A moment hierarchy for Ni₁₈ as a ring of 9 with a dangling site on each vertex

All 18 sites are Ni²⁺ (s = 1). H = Σ J Sᵢ·Sⱼ over 18 bonds (model values, cm⁻¹):
J = 12 on 1–10, 2–11, 3–12, 4–13, 5–14, 6–15, 7–16, 8–17, 9–18
J = −4 on 1–2, 1–9, 2–3, 3–4, 4–5, 5–6, 6–7, 7–8, 8–9
It has 3.9×10⁸ states and 18 site symmetries. Enclose its ground-state energy E₀.

Bounds are rounded outwards (lower ones down, upper ones up). Gaps and percentages come from the printed bounds.

Luttinger–Tisza. As a matrix, J + diag(μ) ⪰ 0 for μ = 20 on {1…9} and 12 on {10…18}. Then H + ½Σ μSᵢ² is a sum of squares, and E₀ ≥ −½Σ μ s(s+1) = −½(9×20×2 + 9×12×2) ≥ −288.00. With s² instead, unentangled states have ⟨H⟩ ≥ −144.00.

Or split H into solvable pieces and their symmetry images, and add up the minima. S(A) sums the spins on the sites A:
  −4 S₁·S₂ ≥ −4×1×1 = −4; likewise S₁·S₉, S₂·S₃, S₃·S₄, S₄·S₅, S₅·S₆, S₆·S₇, S₇·S₈ and S₈·S₉
  12 S₁·S₁₀ ≥ −12×1×(1 + 1) = −24; likewise S₂·S₁₁, S₃·S₁₂, S₄·S₁₃, S₅·S₁₄, S₆·S₁₅, S₇·S₁₆, S₈·S₁₇ and S₉·S₁₈
So E₀ ≥ −9×4 − 9×24 = −252. Luttinger–Tisza's optimum would make −4 S₁·S₂ ≈ −8.0, below its minimum.

Singlets on 1–10, 2–11, 3–12, 4–13, 5–14, 6–15, 7–16, 8–17, 9–18 give E₀ ≤ −9×24 = −216.

Matrix-product states of spin 0 keeping 10 and 30 multiplets (0.9 s) certify E₀ ≤ −223.203 and −223.206. From below, minimize ⟨H⟩ over moments that obey ⟨O†O⟩ ≥ 0 for O in a growing span of operators, and two commutator conditions that any ground state meets. Quadratics are Sᵢ·Sⱼ, Sᵢ×Sⱼ and the symmetric traceless tensors SᵢᵃSⱼᵇ (also with i = j). Gaps are relative to the best trial energy, −223.206:
  the identity and the 18 spins, which is Luttinger–Tisza with the best μ (13 moments, <0.1 s): E₀ ≥ −288.00, gap 29%
  + quadratics on the 18 bonds (77 moments, <0.1 s): E₀ ≥ −224.98, gap 0.79%
  + quadratics on 45 pairs within distance 2 (220 moments, 0.2 s): E₀ ≥ −224.07, gap 0.39%
  + quadratics on all 153 pairs (726 moments, 2 s): E₀ ≥ −224.02, gap 0.36%
  + ⟨[H, Sᵢ·Sⱼ×Sₖ]⟩ = 0 (726 moments, 2 s): no gain at this precision
  + ⟨[O†, [H, O]]⟩ ≥ 0 (726 moments, 5 s): E₀ ≥ −223.80, gap 0.27%
  + Sᵢ(Sⱼ·Sₖ) and Sᵢ·Sⱼ×Sₖ on connected sites (1131 moments, 6 s): E₀ ≥ −223.227, gap 0.0094%
So −12.4015 ≤ E₀/18 ≤ −12.4003. Entanglement gains at least −144 + 223.206 = 79.206 cm⁻¹, and the enclosure's width, 0.021, is 0.027% of that.

The quadratics gain 63.98 in reaching −224.02. That bound falls to −225.02 (2% of the gain lost) without Sᵢ·Sⱼ, falls to −241.43 (27% of the gain lost) without Sᵢ×Sⱼ and barely changes without the tensors.

Uncertified mean ⟨Sᵢ·Sⱼ⟩ in the last relaxation (trial state in brackets), for 117 of the 153 pairs:
  distance 1: 0.380 (0.377) on 9 pairs like 1–2, −1.940 (−1.941) on 9 pairs like 1–10
  distance 2: 0.128 (0.120) on 9 pairs like 1–3, −0.408 (−0.405) on 18 pairs like 1–11
  distance 3: 0.047 (0.043) on 9 pairs like 1–4, −0.129 (−0.122) on 18 pairs like 1–12, 0.379 (0.377) on 9 pairs like 10–11
  distance 4: 0.023 (0.020) on 9 pairs like 1–5
  distance 5: −0.023 (−0.019) on 18 pairs like 1–14
  distance 6: 0.023 (0.019) on 9 pairs like 10–14
The pieces' gap of 13% arises as the trial state's unrounded correlations give −4 S₁·S₂ ≈ −1.5 against −4 and 12 S₁·S₁₀ ≈ −23.29 against −24.

With ⟨H⟩ at most the trial energy, quadratics and commutators certify that in any ground state ⟨Sᵢ·Sⱼ⟩, averaged over the 9 pairs like 1–2, is in [0.347, 0.443], out of [−2, 1]. Likewise S(S+1) ≤ 0.9, so the total spin is 0. As no loop is frustrated, Lieb–Mattis agrees.